A few dressed operators in place of all of T1 and T2: 8 electrons in 7 orbitals of the molecule CH₆BN (SMILES BCN) with its C–H7 bond stretched to 2.30 Å

The molecule CH₆BN (SMILES BCN), with its C–H7 bond stretched from 1.10 to 2.30 Å. Bond lengths in Å: B–C 1.57; C–N 1.46. We keep 8 electrons in 7 atom-centred combinations of RHF/cc-pVDZ orbitals, and freeze the other 16. They are 1 = sp(C→N), 2 = sp(N→C), 3 = sp(B→C), 4 = sp(C→B), 5 = p(C→H7), 6 = s(H7), 7 = sp(N).

H = Σ h_pq E_pq + ½ Σ (pq|rs)(E_pq E_rs − δ_qr E_ps), where E_pq = a_p†a_q + b_p†b_q, and a and b annihilate up and down electrons. Our bounds are for this finite model, defined by these rounded integrals, with h_pq = h_qp, (pq|rs) = (qp|rs) = (rs|pq) and all others zero. Repulsion integrals under 6 were replaced by their mean field. All energies are in millihartree.
h11 = −3391, h22 = −3557, h33 = −2296, h44 = −3274, h55 = −3057, h66 = −1910, h77 = −3160, h12 = −468, h13 = −99, h14 = −155, h15 = −68, h16 = 1, h17 = −22, h23 = −55, h24 = −26, h25 = −1, h26 = −1, h27 = −190, h34 = −452, h35 = −14, h36 = −14, h37 = −6, h45 = −18, h46 = 8, h47 = −16, h56 = 6, h57 = −57, h67 = 3
(11|11) = 800, (11|22) = 523, (11|33) = 352, (11|44) = 636, (11|55) = 583, (11|66) = 229, (11|77) = 378, (22|22) = 927, (22|33) = 252, (22|44) = 370, (22|55) = 369, (22|66) = 190, (22|77) = 655, (33|33) = 629, (33|44) = 473, (33|55) = 347, (33|66) = 189, (33|77) = 220, (44|44) = 838, (44|55) = 590, (44|66) = 230, (44|77) = 292, (55|55) = 609, (55|66) = 272, (55|77) = 297, (66|66) = 576, (66|77) = 179, (77|77) = 722
(12|12) = 16, (13|13) = 7, (14|14) = 58, (15|15) = 54, (17|17) = 7, (27|27) = 60, (34|34) = 15, (35|35) = 9, (45|45) = 63, (56|56) = 8
(11|12) = 23, (11|13) = 29, (11|14) = 25, (11|17) = −25, (11|27) = 19, (11|34) = −9, (11|35) = 12, (11|45) = −20, (11|56) = −32, (22|12) = 11, (22|13) = 21, (22|14) = 25, (22|24) = −22, (22|25) = −14, (22|27) = 32, (22|35) = 6, (22|45) = −17, (22|56) = −16, (22|67) = 6, (33|13) = −23, (33|14) = 7, (33|15) = −15, (33|24) = 9, (33|25) = 6, (33|27) = 10, (33|34) = 32, (33|35) = −27, (33|36) = −11, (33|45) = −6, (44|12) = −8, (44|14) = 13, (44|15) = −23, (44|17) = −16, (44|24) = 19, (44|25) = 11, (44|27) = 16, (44|34) = 18, (44|36) = −6, (44|47) = −9, (44|56) = −29, (55|13) = 17, (55|15) = 17, (55|17) = −15, (55|24) = 11, (55|25) = 8, (55|27) = 14, (55|35) = 13, (55|45) = 23, (55|56) = −23, (55|57) = −8, (66|14) = −6, (66|15) = 13, (66|27) = 8, (66|35) = 12, (66|45) = 16, (66|56) = −13, (77|12) = −9, (77|13) = 14, (77|14) = 20, (77|15) = 11, (77|17) = 19, (77|24) = −15, (77|25) = −11, (77|27) = 34, (77|45) = −7, (77|56) = −9
(12|14) = 6, (13|15) = 6, (14|15) = −6, (14|24) = −6, (14|27) = 6, (14|45) = −11, (15|16) = −7, (15|27) = 9, (15|35) = 7, (15|45) = 19, (45|46) = −6

Can we bound the energy E of the lowest singlet to within 0.4 with a few well-chosen sums of cubic operators? The variational 2-RDM (two-electron reduced density matrix) lower bound, or bootstrap, is a semidefinite program. Its unknowns are the one- and two-body moments (expectation values), and it minimizes ⟨H⟩ under conditions that the true state meets. The moments that it finds, the minimizer, need not be those of any state. They can be taken real, and averaged over spin rotations. We start with the sum rules ⟨N⟩ = 8, ⟨E_pq N⟩ = 8⟨E_pq⟩ and ⟨S²⟩ = 0, and with ⟨O†O⟩ ≥ 0 for every O that removes two electrons (the P condition), adds two (Q) or moves one (G). The three-index conditions T1 and T2 are large, so we impose them only on a few chosen operators, such as eigenvectors of their matrices at the current minimizer. Each can give a separate inequality, or a row of a small matrix, which covers their combinations too. At each step we try further conditions, shortlist them by their results, and from that list keep the cheapest that meets the target, or else the cheapest that gains at least nine tenths as much as the best.

For orbital 1, say, α1 = a1†a1, β1 = b1†b1, α1′ = 1 − α1, n1 = E11, m1 = 2 − n1, q1 = n1 − 1, and S1 is its spin. A configuration lists the number of electrons in each orbital. The upper bound comes from a trial state, here the lowest singlet eigenvector, at −15257.098. Its main configurations, with their weights rounded down, are 1111112 23.5%, 1102112 12.1%, 0211112 10.8%, 0202112 6.3%, 1120112 6.2%, 2011112 6.1%. Numbers are computed in floating point unless they are called proved. Proved bounds are rounded outwards. Unproved energies and gains can be off by 1 in their last digit, as we round them so that they add up. Working uses the printed numbers, an expectation value given without working uses the unrounded moments, and a 0 may be a small number rounded.

Step 1. P, Q and G give −15263.164, which leaves a gap of 6.066. We show a few of the moments, rounded, in units of 10⁻⁴. We mostly pick ones that differ a lot from the trial state's, or that a test below depends on.
moment | meaning | trial state | minimizer
S1·S2 | spin correlation of sp(C→N) and sp(N→C) | −4273 | −4323
S1·S5 | spin correlation of sp(C→N) and p(C→H7) | 143 | 261
S1·S6 | spin correlation of sp(C→N) and s(H7) | −158 | −269
S2·S5 | spin correlation of sp(N→C) and p(C→H7) | −158 | −267
S2·S6 | spin correlation of sp(N→C) and s(H7) | 125 | 240
E27² | a pair from sp(N) to sp(N→C) | −133 | −211
E41² | a pair from sp(C→N) to sp(C→B) | −71 | −153
Against the trial state, the minimizer changes the terms of H that move no electrons by −7.85. Among the others, it saves most on moving a pair from sp(C→N) to sp(C→B) (−0.48), then a pair from sp(N) to sp(N→C) (−0.47), then an electron from sp(C→N) to sp(C→B) (−0.45).

Erdahl's T1 condition is ⟨O†O + OO†⟩ ≥ 0 for any sum O of products of three annihilators. The three-body terms cancel. T2 is like T1, but for products of a creator followed by two annihilators.
We count one eigenvector for each spin multiplet, and mark the quartets with a star. T1's lowest eigenvalues are −40, −37, −33, −33, −32, −29, −28, −25, −24. T2's lowest eigenvalues are −65, −63, −61, −59, −57, −54, −52, −50, −49. The lowest eigenvector of T2 begins 0.34 b6†b6b5 + 0.28 a5†b6a6 + 0.26 a5†b5a5 − 0.22 a5†b6a4 + 0.22 a6†b5a5. These terms carry 36% of its weight, and on their own give ⟨O†O + OO†⟩ = 817, so the small terms are what makes it negative.

To find the numbered tests, we scan thousands of simple three-index inequalities at the minimizer, and pick a few that it breaks, favouring short ones with a large estimated gain.

(1) This tests the amplitude for moving two electrons from sp(C→N) to sp(N→C) and p(C→H7) with the T2 operators u = b2†a1a2, v = b1†a2a5 and w = b5†a1a5, writing (u,v) for ⟨u†v + vu†⟩.
(u,u) = ⟨α1α2β2′ + α1′α2′β2⟩ = ⟨β2 + α1α2 − α1β2 − α2β2⟩ = 5625 + 24 − 2906 − 2731 = 12
(v,v) = ⟨β1′α2α5 + β1α2′α5′⟩ = ⟨β1 − β1α2 − β1α5 + α2α5⟩ = 4394 − 2906 − 1895 + 2611 = 2204
(w,w) = ⟨α1α5β5′ + α1′α5′β5⟩ = ⟨β5 + α1α5 − α1β5 − α5β5⟩ = 4679 + 2069 − 1895 − 938 = 3915
(u,v) = ⟨a5†b2†b1a1⟩ = 169
(u,w) = ⟨−a2†b5†b2a5⟩ = −178
(v,w) = ⟨−a2†b5†b1a1⟩ = −169
For O = 19u − v + w, (O,O) = 361(12) + 2204 + 3915 − 38(169) + 38(−178) − 2(−169) = −2397, which is impossible. The trial state gives 3473. Mixing in 2397/5870 ≈ 41% of the trial state would repair it, so alone it can close at most that much of the gap.

T2′ extends T2 by letting each of its two squares add its own single annihilators, on any of the same orbitals, to O. Three sets in braces give the orbitals for each of O's three factors. Eigenvectors halfway to the trial state are taken at the mean of its moments and the minimizer's.
A condition's cost is its number of Lagrange multipliers: one for an equation or inequality, and r(r + 1)/2 for each spin block with r rows, which makes 3724 for P, Q and G. Its gain is the rise in the bound when we add it and solve again.
To search for good orbitals for a type of condition, we estimate the gains of many choices, solve with up to three of the most promising, and list the best. Other candidates may just take the orbitals of a numbered test. In all we solve with 13 conditions, and list 11.
condition | cost | gain
lowest T1 eigenvector | 1 | 0.567
lowest T2 eigenvector | 1 | 0.680
(1) alone | 1 | 0.146
7 lowest T1 eigenvectors as separate inequalities | 7 | 1.035
7 lowest T2 eigenvectors as separate inequalities | 7 | 1.098
14 lowest T1 eigenvectors as separate inequalities | 14 | 1.222
7 lowest T1 eigenvectors as one matrix | 28 | 1.216
7 lowest T2 eigenvectors as one matrix | 28 | 1.224
7 lowest T2 eigenvectors halfway to the trial state as one matrix | 28 | 1.502
T1 on {3}{3,4}{1,2,4,5} | 72 | 0.243
T2′ on the commutators [H, a_p] | 231 | 0.000
We keep the 7 lowest T2 eigenvectors halfway to the trial state as one matrix, and the gap falls to 4.564.

Step 2.
moment | meaning | trial state | minimizer
S3·S4 | spin correlation of sp(B→C) and sp(C→B) | −4136 | −4187
S3·S5 | spin correlation of sp(B→C) and p(C→H7) | −181 | −264
S4·S5 | spin correlation of sp(C→B) and p(C→H7) | 169 | 249
E41 | an electron from sp(C→N) to sp(C→B) | −32 | −29
E57 | an electron from sp(N) to p(C→H7) | 2310 | 2362

T1's lowest eigenvalues are −28, −27, −25, −24, −22, −21, −20, −19, −17. T2's lowest eigenvalues are −42, −40, −38, −37, −37, −36, −36, −35, −33. The lowest eigenvector of T2 begins 0.30 b6†b6b5 + 0.29 a6†a6b5 + 0.23 a3†b6a6 − 0.20 a5†b6a6 − 0.18 a6†b3a3. These terms carry 30% of its weight, and on their own give ⟨O†O + OO†⟩ = 1309.

(2) This tests the amplitude for moving an electron from p(C→H7) to s(H7) with the T1 operators u = a3a4a5 and v = a3a4a6.
(u,u) = ⟨α3α4α5 + α3′α4′α5′⟩ = ⟨1 − α3 − α4 − α5 + α3α4 + α3α5 + α4α5⟩ = 10000 − 4178 − 5825 − 4687 + 9 + 1938 + 2739 = −4, which is already impossible
(v,v) = ⟨α3α4α6 + α3′α4′α6′⟩ = ⟨1 − α3 − α4 − α6 + α3α4 + α3α6 + α4α6⟩ = 10000 − 4178 − 5825 − 5594 + 9 + 2349 + 3239 = 0
(u,v) = ⟨−a6†a5 + a6†a5α3 + a6†a5α4⟩ = −3930 + 1597 + 2340 = 7
For O = u − v, (O,O) = −4 + 0 − 2(7) = −18, which is impossible. The trial state gives 6.2.

We solve with 12 conditions, and list 10.
condition | cost | gain
lowest T1 eigenvector | 1 | 0.276
(2) with any coefficients | 3 | 0.075
7 lowest T1 eigenvectors as separate inequalities | 7 | 0.652
7 lowest T2 eigenvectors as separate inequalities | 7 | 0.876
14 lowest T1 eigenvectors as separate inequalities | 14 | 0.705
7 lowest T1 eigenvectors as one matrix | 28 | 0.809
7 lowest T2 eigenvectors as one matrix | 28 | 1.011
7 lowest T2 eigenvectors halfway to the trial state as one matrix | 28 | 1.499
7 lowest T2 eigenvectors in one matrix with those kept | 105 | 1.157
T1 on {3}{1,2,4}{1,2,3,5} | 174 | 0.290
We keep the 7 lowest T2 eigenvectors halfway to the trial state as one matrix, and the gap falls to 3.065.

Step 3.
moment | meaning | trial state | minimizer
S1·S2 | spin correlation of sp(C→N) and sp(N→C) | −4273 | −4300
S1·S5 | spin correlation of sp(C→N) and p(C→H7) | 143 | 195
S1·S6 | spin correlation of sp(C→N) and s(H7) | −158 | −206
E57 | an electron from sp(N) to p(C→H7) | 2310 | 2348
E41² | a pair from sp(C→N) to sp(C→B) | −71 | −147

T1's lowest eigenvalues are −24, −22, −19, −19, −17, −16, −15, −14, −12. T2's lowest eigenvalues are −35, −33, −31, −31, −29, −28, −28, −26, −25. The lowest eigenvector of T2 begins 0.30 a6†b3a3 − 0.25 a6†b4a4 + 0.19 b2†b4b3 + 0.17 a6†a6b5 − 0.16 b2†b6b5. These terms carry 24% of its weight, and on their own give ⟨O†O + OO†⟩ = 212.

(3) This tests the amplitude for moving two electrons from sp(N→C) and p(C→H7) to s(H7) with the T2 operators u = b6†a1a2 and v = b5†a1a6.
(u,u) = ⟨α1α2β6′ + α1′α2′β6⟩ = ⟨β6 + α1α2 − α1β6 − α2β6⟩ = 5575 + 25 − 2552 − 3050 = −2, which is already impossible
(v,v) = ⟨α1β5′α6 + α1′β5α6′⟩ = ⟨β5 − α1β5 + α1α6 − β5α6⟩ = 4701 − 1923 + 2414 − 3918 = 1274
(u,v) = ⟨−a6†b6†b5a2⟩ = 59
For O = 19u − v, (O,O) = 361(−2) + 1274 − 38(59) = −1690, which is impossible. The trial state gives 2081.

We solve with 12 conditions, and list 10.
condition | cost | gain
lowest T1 eigenvector | 1 | 0.137
lowest T2 eigenvector | 1 | 0.176
(3) with any coefficients | 3 | 0.029
7 lowest T1 eigenvectors as separate inequalities | 7 | 0.320
7 lowest T2 eigenvectors as separate inequalities | 7 | 0.318
7 lowest T1 eigenvectors as one matrix | 28 | 0.404
7 lowest T1 eigenvectors halfway to the trial state as one matrix | 28 | 0.549
7 lowest T2 eigenvectors as one matrix | 28 | 0.407
T1 on {4}{3,6}{3,4,5} | 51 | 0.072
7 lowest T2 eigenvectors in one matrix with those kept | 231 | 0.598
We keep the 7 lowest T1 eigenvectors halfway to the trial state as one matrix, and the gap falls to 2.516.

Step 4.
moment | meaning | trial state | minimizer
S1·S5 | spin correlation of sp(C→N) and p(C→H7) | 143 | 185
S2·S5 | spin correlation of sp(N→C) and p(C→H7) | −158 | −203
S3·S4 | spin correlation of sp(B→C) and sp(C→B) | −4136 | −4167
S4·S6 | spin correlation of sp(C→B) and s(H7) | −178 | −215
E57 | an electron from sp(N) to p(C→H7) | 2310 | 2356
Against the trial state, the minimizer changes the terms of H that move no electrons by −3.67. Among the others, it saves most on moving an electron from sp(N) to p(C→H7) (−0.60), then a pair from sp(N) to sp(N→C) (−0.34), then a pair from sp(C→N) to sp(C→B) (−0.34).

T1's lowest eigenvalues are −16, −15, −14, −12, −12, −11, −9.9, −9.7*, −9.3. T2's lowest eigenvalues are −26, −23, −22, −22, −21, −20, −19, −19, −18. The lowest eigenvector of T2 begins 0.26 a4†a5b4 − 0.22 b1†b4b3 + 0.20 a3†a5b3 + 0.17 a1†b5a5 + 0.17 b6†b4b3. These terms carry 21% of its weight, and on their own give ⟨O†O + OO†⟩ = 47.

(4) This tests the amplitude for moving an electron from sp(B→C) to p(C→H7) with the T1 operators u = a3a4a6, v = a1a3a4 and w = a4a5a6.
(u,u) = ⟨α3α4α6 + α3′α4′α6′⟩ = ⟨1 − α3 − α4 − α6 + α3α4 + α3α6 + α4α6⟩ = −1, which is already impossible
(v,v) = ⟨α1α3α4 + α1′α3′α4′⟩ = ⟨1 − α1 − α3 − α4 + α1α3 + α1α4 + α3α4⟩ = 7
(w,w) = ⟨α4α5α6 + α4′α5′α6′⟩ = ⟨1 − α4 − α5 − α6 + α4α5 + α4α6 + α5α6⟩ = 175
(u,v) = ⟨−a6†a1 + a6†a1α3 + a6†a1α4⟩ = −4
(u,w) = ⟨a5†a3 − a5†a3α4 − a5†a3α6⟩ = 22
(v,w) = ⟨a5†a6†a3a1⟩ = 7
For O = 8u + 3v − w, (O,O) = 64(−1) + 9(7) + 175 + 48(−4) − 16(22) − 6(7) = −412, which is impossible. The trial state gives 267.

We solve with 11 conditions, and list 10.
condition | cost | gain
lowest T1 eigenvector | 1 | 0.099
(4) with any coefficients | 6 | 0.033
7 lowest T1 eigenvectors as separate inequalities | 7 | 0.164
7 lowest T2 eigenvectors as separate inequalities | 7 | 0.237
7 lowest T1 eigenvectors as one matrix | 28 | 0.202
7 lowest T2 eigenvectors as one matrix | 28 | 0.283
7 lowest T2 eigenvectors halfway to the trial state as one matrix | 28 | 0.379
T2 on {5,6}†{2}{1,5} | 46 | 0.008
7 lowest T1 eigenvectors in one matrix with those kept | 105 | 0.278
7 lowest T2 eigenvectors in one matrix with those kept | 231 | 0.427
We keep the 7 lowest T2 eigenvectors in one matrix with those kept, and the gap falls to 2.089.

Step 5.
moment | meaning | trial state | minimizer
m7 | holes in sp(N) | 553 | 593
q5 | excess electrons in p(C→H7) | −652 | −610
S3·S7 | spin correlation of sp(B→C) and sp(N) | −1 | 9
E57 | an electron from sp(N) to p(C→H7) | 2310 | 2361
E27² | a pair from sp(N) to sp(N→C) | −133 | −173

T1's lowest eigenvalues are −9.5, −8.9, −7.4, −7.3, −7.0, −6.1, −4.6, −4.5, −4.5*. T2's lowest eigenvalues are −14, −13, −13, −12, −12, −12, −11, −11, −10. The lowest eigenvector of T2 begins 0.19 b3†b2b1 + 0.19 b3†b4b3 + 0.17 a3†a2b1 + 0.17 b5†b2b1 + 0.16 b4†b2b1. These terms carry 16% of its weight, and on their own give ⟨O†O + OO†⟩ = 230.

condition | cost | gain
lowest T1 eigenvector | 1 | 0.060
7 lowest T1 eigenvectors as separate inequalities | 7 | 0.138
7 lowest T2 eigenvectors as separate inequalities | 7 | 0.184
7 lowest T1 eigenvectors as one matrix | 28 | 0.181
7 lowest T2 eigenvectors as one matrix | 28 | 0.204
7 lowest T1 eigenvectors in one matrix with those kept | 105 | 0.252
14 lowest T2 eigenvectors as one matrix | 105 | 0.280
7 lowest T2 eigenvectors in one matrix with those kept | 406 | 0.293
We keep the 14 lowest T2 eigenvectors as one matrix, and the gap falls to 1.809.

Step 6.
moment | meaning | trial state | minimizer
S1·S5 | spin correlation of sp(C→N) and p(C→H7) | 143 | 166
S2·S5 | spin correlation of sp(N→C) and p(C→H7) | −158 | −181
S2·S6 | spin correlation of sp(N→C) and s(H7) | 125 | 146
E41 | an electron from sp(C→N) to sp(C→B) | −32 | −14
E57 | an electron from sp(N) to p(C→H7) | 2310 | 2340

T1's lowest eigenvalues are −7.3, −6.6, −6.2, −5.6, −4.7, −4.2, −3.8, −3.5, −3.0. T2's lowest eigenvalues are −9.6, −9.0, −8.9, −8.6, −8.2, −8.1, −8.0, −7.8, −7.2*. The lowest eigenvector of T2 begins 0.27 b1†b4b3 + 0.20 b2†b6b5 − 0.18 b6†b4b3 − 0.16 a2†b3a3 + 0.16 a1†a4b3. These terms carry 20% of its weight, and on their own give ⟨O†O + OO†⟩ = 13.

condition | cost | gain
7 lowest T1 eigenvectors as separate inequalities | 7 | 0.115
7 lowest T2 eigenvectors as separate inequalities | 7 | 0.114
14 lowest T2 eigenvectors as separate inequalities | 14 | 0.134
7 lowest T1 eigenvectors as one matrix | 28 | 0.146
7 lowest T1 eigenvectors halfway to the trial state as one matrix | 28 | 0.214
7 lowest T2 eigenvectors as one matrix | 28 | 0.141
7 lowest T1 eigenvectors in one matrix with those kept | 105 | 0.211
7 lowest T2 eigenvectors in one matrix with those kept | 903 | 0.394
We keep the 7 lowest T2 eigenvectors in one matrix with those kept, and the gap falls to 1.415.

We stop here, at our limit of six steps.

These six additions cost 1323, and fall short of the target. Leaving out each addition in turn would lose 0.000, 0.000, 0.164, 0.000, 0.000 and 0.394. For comparison, P, Q and G would leave 1.532 with all of T1 at a cost of 6958, or 0.121 with all of T2′ at a cost of 74781.

For the conditions that we kept, the Lagrange multipliers write H as a constant plus terms with nonnegative expectation values (a sum-of-squares certificate, too long to print). Rounding them and the trial state, checking in exact arithmetic and rounding the result outwards proves −15258.514 ≤ E ≤ −15257.098.
Evaluating the certificate in the trial state shows where the remaining gap is, rounded so as to add up: 0.021 in P, 0.172 in Q, 0.390 in G, 0.121 in step 3's addition and 0.711 in step 6's addition. The other conditions have under 0.001 each.